Frustrating spins 1 on a square pyramid

All 5 sites have spin s = 1. H = Σ J Sᵢ·Sⱼ over 8 bonds:
J = 2 on 1–2, 3–4
J = 1 on 2–5, 3–5
J = x on 1–4, 1–5, 2–3, 4–5
As x rises from 0, bound the first point x* at which the ground state's total spin changes.

Bounds are rounded outwards (lower ones down, upper ones up), and the intercepts and slopes of the states' lines are rounded up. Percentages come from the printed bounds.

Write H = A + xB. For x ≤ 0, Lieb–Mattis applies to the sublattices {1,4,5} and {2,3}, of spins 3×1 = 3 and 2×1 = 2, so S = 1. Let E be the lowest energy with S = 1, and F that of the other 5 sectors. Certified diagonalization (<0.1 s) gives, at x = 0:
S | multiplets | energy ≥ | slope ⟨B⟩ ≤
0 | 6 | −7.945 | −0.474
1 | 15 | −9.227 | 2.594
2 | 15 | −6.732 | 3.307
3 | 10 | −3.554 | 2.939
4 | 4 | 0.999 | 4.001
The one sector left out has energy ≥ 5.999.

Split B into solvable pieces, with S(…) summing spins:
  0.5 S(1,4,5)² ≥ 0
  S₂·S₃ ≥ −1×(1 + 1) = −2
Subtract the squares' s(s+1) terms, 1.5×2 = 3. So B ≥ −2 − 3 = −5. By Weyl, F ≥ −7.945 − 5x while E's state at x = 0 gives E ≤ −9.226 + 2.594x, so x* ≥ 1.281/7.594 ≥ 0.168.

E and F are concave, so they lie above their chords and below their states' lines ⟨A⟩ + x⟨B⟩. The spin holds while one of E's lines is under F's chords, and has changed once one of F's lines is under E's chords. A coarse scan first finds the spin changed at x = 1, so start there.
x = 1: E ≥ −9.292 with line −7.005 − 2.285x, and F ≥ −9.702 (S = 0) with line −6.654 − 3.046x.
  −9.226 + 2.594x minus F's chord is −1.281 at 0 and 3.07 at 1, so x* ≥ 1×1.281/4.351 ≥ 0.29.
  −6.654 − 3.046x minus E's chord is 2.573 at 0 and −0.408 at 1, so x* ≤ 1×2.573/2.981 ≤ 0.87.
x = 0.5: E ≥ −8.552 with line −8.42 − 0.26x, and F ≥ −8.478 (S = 0) with line −7.6 − 1.753x.
  [0, 0.5] is safe: at worst, at 0.5, −8.550 < −8.478.
  −8.42 − 0.26x minus F's chord is −0.072 at 0.5 and 1.022 at 1, so x* ≥ 0.5 + 0.5×0.072/1.094 ≥ 0.53.
  −6.654 − 3.046x minus E's chord is 0.375 at 0.5 and −0.408 at 1, so x* ≤ 0.5 + 0.5×0.375/0.783 ≤ 0.74.
x = 0.6: E ≥ −8.61 with line −8.08 − 0.881x, and F ≥ −8.668 (S = 0) with line −7.436 − 2.051x.
  −8.42 − 0.26x minus F's chord is −0.072 at 0.5 and 0.092 at 0.6, so x* ≥ 0.5 + 0.1×0.072/0.164 ≥ 0.543.
  −7.436 − 2.051x minus E's chord is 0.0905 at 0.5 and −0.0566 at 0.6, so x* ≤ 0.5 + 0.1×0.0905/0.1471 ≤ 0.562.
x = 0.55: E ≥ −8.5725 with line −8.2506 − 0.585x, and F ≥ −8.5687 (S = 0) with line −7.5219 − 1.903x.
  [0.5, 0.55] is safe: at worst, at 0.55, −8.572 < −8.569.
  −8.2506 − 0.585x minus F's chord is −0.00365 at 0.55 and 0.0664 at 0.6, so x* ≥ 0.55 + 0.05×0.00365/0.07005 ≥ 0.5526.
  −7.5219 − 1.903x minus E's chord is 0.00395 at 0.55 and −0.0537 at 0.6, so x* ≤ 0.55 + 0.05×0.00395/0.05765 ≤ 0.5535.

So 0.5526 ≤ x* ≤ 0.5535. The width is 0.16% of the lower end, and Weyl's bound reached 30% of that end. To first order in x, S = 0 would cross at (−7.945 + 9.227)/(2.594 + 0.474) ≈ 0.418. Classical spins start to cant near 0.167. Further diagonalization finds a ground state with S = 0 at x = 0.555, 1, 1.5, 2, 3, 5 and 10.